Three electrons on a sphere around a monopole

Three electrons move on a continuous sphere of radius R = 0.5 bohr, pierced evenly by three flux quanta (all Landau levels, no Zeeman term). In units of R and ħ²/mR², and with kinetic momenta π, H = Σ½πᵢ² + ΣV over three pairs, with V = 0.5/r along the chord r. E is the lowest level with S = 1/2, L = 7/2.

Bounds are rounded outwards (lower ones down, upper ones up). Gaps come from the printed numbers.

Shells l = 3/2, 5/2, 7/2, 9/2, … have energies 0.75, 3.25, 6.75, 11.25, … This symmetry first occurs in the configuration (3/2)³, and has 1, 3, 4, 4, 2, 8, 3, … multiplets at kinetic energies 2.25, 4.75, 7.25, 8.25, 9.75, 10.75, 12.75, … So r ≤ 2 gives E ≥ 2.25 + 3 × 0.25 = 3.

In Legendre polynomials 1/r = ΣPₖ and r = 4/3 − (4/5)P₁ − (4/21)P₂ − (4/45)P₃ − … By exchange symmetry and angular momentum J, that state and the first of some other symmetries have these numbers of pairs.
pair | J | ⟨1/r⟩ = ⟨P₀⟩ + ⟨P₁⟩ + … | ⟨r⟩ | S = 1/2, L = 7/2 | S = 1/2, L = 5/2 | S = 3/2, L = 3/2 | S = 1/2, L = 3/2
(3/2)², antisymmetric | 0 | 1 − 3/5 + 1/5 − 1/35 = 4/7 | 16/9 | 0 | 0 | 1/2 | 5/4
(3/2)², antisymmetric | 2 | 1 − 3/25 − 3/25 − 1/175 = 132/175 | 2288/1575 | 3/2 | 3/2 | 5/2 | 1/4
(3/2)², symmetric | 1 | 1 − 11/25 + 1/25 + 3/175 = 108/175 | 176/105 | 0 | 7/10 | 0 | 9/20
(3/2)², symmetric | 3 | 1 + 9/25 + 1/25 + 1/1225 = 1716/1225 | 2288/2205 | 3/2 | 4/5 | 0 | 21/20
For S = 1/2, L = 7/2, first order is 2.25 + 0.5 × (1.1314 + 2.1012), so E ≤ 3.867. Bazley's V ≥ Π(ΠV⁻¹Π)⁻¹Π, with Π projecting on this configuration, puts 1/⟨r⟩ for ⟨1/r⟩, giving 2.25 + 0.5 × (1.0326 + 1.4456) ≈ 3.489. The untouched levels start at 4.75, so E ≥ 3.489.

Projecting V + c on all products under a kinetic cut leaves the others above cut − 3c. For example 1/(V + 11.4) ≈ 0.0842 − 0.00312P₁ − 0.00283P₂ − 0.00259P₃ − … Against Rayleigh–Ritz there, relative to the Coulomb shift 1.52:
cut | multiplets | c | lower | upper | gap | time
7.25 | 4 | 1.1 | 3.668 | 3.805 | 9.0% | 10 ms
9.75 | 12 | 1.9 | 3.703 | 3.787 | 5.5% | 40 ms
13.25 | 25 | 3.1 | 3.721 | 3.779 | 3.8% | 60 ms
18.75 | 56 | 4.9 | 3.733 | 3.776 | 2.8% | 0.12 s
26.75 | 115 | 7.6 | 3.743 | 3.772 | 1.9% | 0.48 s
38.25 | 234 | 11.4 | 3.749 | 3.770 | 1.4% | 2.7 s
At the last cut c = 0 would give 3.714. Altogether 3.749 ≤ E ≤ 3.770. In the trial state's main configurations, the projected (and trial) state has weight 0.977 (0.974) in (3/2)³, 0.019 (0.021) in (3/2)²(5/2) and 0.002 (0.003) in (3/2)(5/2)², and its pairs average P₁ ≈ 0.039 (0.036), P₂ ≈ −0.061 (−0.063) and P₃ ≈ −0.009 (−0.010).

The same method encloses those other symmetries' lowest levels.
symmetry | first in | first order | lowest level | against E
S = 1/2, L = 5/2 | (3/2)³ | 2.25 + 0.5 × (1.1314 + 0.4320 + 1.1207) ≈ 3.592 | [3.523, 3.536] | 0.213 to 0.247 below
S = 3/2, L = 3/2 | (3/2)³ | 2.25 + 0.5 × (0.2857 + 1.8857) ≈ 3.336 | [3.32675, 3.32704] | 0.42196 to 0.44325 below
S = 1/2, L = 3/2 | (3/2)³ | 2.25 + 0.5 × (0.7143 + 0.1886 + 0.2777 + 1.4709) ≈ 3.576 | [3.499, 3.519] | 0.230 to 0.271 below